A Delsarte–Yudin test of a cyclic code of length 15 and dimension 8 over GF(2) as a ground state of 1/r⁴ on S¹⁴

N = 256 classical particles lie on the unit sphere in ℝ¹⁵, and r is the chord between two. The energy E sums 1/r⁴ over all 32640 pairs, and E₀ is its minimum. The candidate is the sequences of length 15 over GF(2) that obey the linear recurrence with characteristic polynomial z⁸ + z⁷ + z⁶ + z⁴ + 1, with each symbol replaced by ±1 and the whole vector normalized.

Bounds are rounded outwards (lower ones down, upper ones up). Unlike other decimals, differences from a bound (also as percentages) use its printed value, and shares of the slack are rounded so that they add up.

Words that differ in w places have the inner product 1 − (2/15)w. The code is linear, and listing it gives each word's partners as 15 at w = 4, 100 at w = 6, 75 at w = 8, 60 at w = 10, 5 at w = 12.

With t = x·y = 1 − r²/2, a pair has f(t) = 1/(2 − 2t)². The zonal polynomials of S¹⁴ are P₁ = t, P₂ = (15t² − 1)/14, P₃ = (17t³ − 3t)/14, P₄ = (323t⁴ − 102t² + 3)/224, P₅ = (399t⁵ − 190t³ + 15t)/224, P₆ = (3059t⁶ − 1995t⁴ + 285t² − 5)/1344, … Decimals are calculated from unrounded values, and then rounded.
t | partners n | f | P₂ | P₃ | P₄ | P₅
−3/5 | 5 | 25/256 | 11/35 | −117/875 | 159/4375 | 99/21875
−1/3 | 60 | 9/64 | 1/21 | 5/189 | −11/567 | 1/567
−1/15 | 75 | 225/1024 | −1/15 | 47/3375 | 577/50625 | −1067/253125
1/5 | 100 | 25/64 | −1/35 | −29/875 | −11/4375 | 157/21875
7/15 | 15 | 225/256 | 17/105 | 79/3375 | −6161/354375 | −3931/253125
So E/N = ½ Σ n f = 79515/2048. The candidate's structure factors S_k = 1 + Σ n P_k are S₁ = 0, S₂ = 0, S₃ = 0, S₄ = 1216/3375, S₅ = 2432/1875, S₆ = 1.1867, so it's a 3-design. Any configuration's S_k are sums of squares, and for h = Σ c_k P_k,
2E/N = 256c₀ − h(1) + Σ n (f − h) + Σ_(k≥1) c_k S_k.
A bound needs h ≤ f and c₁, c₂, … ≥ 0.

In an ideal 5-design, the 255 partners would have Σt = −1, Σt² = 241/15, Σt³ = −1, Σt⁴ = 171/85, Σt⁵ = −1. Gauss quadrature puts them at the roots of 2057t³ + 1785t² − 153t − 105, that is at −0.8867, −0.2306, 0.2496, with weights 1.89, 130.15, 122.96. Let h touch f nearby. The divided differences of f at −4/5, −4/5, −1/4, −1/4, 1/4, 1/4 are
order 0: 25/324, 25/324, 4/25, 4/25, 4/9, 4/9
order 1: 125/1458, 61/405, 32/125, 128/225, 32/27
order 2: 86/729, 388/2025, 704/1125, 832/675
order 3: 488/3645, 2512/6075, 4096/3375
order 4: 2912/10935, 13888/18225
order 5: 15488/32805
Newton's products expand as
t + 4/5 = 4/5 + P₁
(t + 4/5)² = 53/75 + (8/5) P₁ + (14/15) P₂
(t + 4/5)²(t + 1/4) = 17/60 + (517/425) P₁ + (259/150) P₂ + (14/17) P₃
(t + 4/5)²(t + 1/4)² = 15497/102000 + (336/425) P₁ + (96733/57000) P₂ + (147/85) P₃ + (224/323) P₄
(t + 4/5)²(t + 1/4)²(t − 1/4) = 6007/408000 + (19889/129200) P₁ + (133763/228000) P₂ + (12211/10200) P₃ + (2072/1615) P₄ + (32/57) P₅
So h = 0.314457 + 0.720562 P₁ + 1.07019 P₂ + 1.13601 P₃ + 0.7904 P₄ + 0.265052 P₅. The slack f − h = (64/32805)(t + 4/5)²(t + 1/4)²(t − 1/4)²(287 − 242t)/(1 − t)² is nonnegative on [−1, 1). Hence E₀/N ≥ (256c₀ − h(1))/2 ≈ (256 × 0.314457 − 1289/300)/2, and
38.102 ≤ E₀/N ≤ 38.826.

These bounds differ by 0.724, which is 28% of the 2.61 saved over random positions. Of the slack, 0.4% comes from t = −3/5, 0.9% from t = −1/3, 4.9% from t = −1/15, 2.5% from t = 1/5, 47.9% from t = 7/15, 19.7% from S₄ and 23.7% from S₅. The candidate is not a ground state: numerical descent reaches a verified E/N ≤ 38.303, which is below the candidate's E/N by 0.523, or 72% of the gap. So 38.102 ≤ E₀/N ≤ 38.303.

Lower degrees give 31.6 (degree 1, contacts at −0.004), 34.3 (degree 2, contacts at −1, 0.059), 37.7 (degree 3, contacts at −0.281, 0.223) and 38.08 (degree 4, contacts at −1, −0.238, 0.247).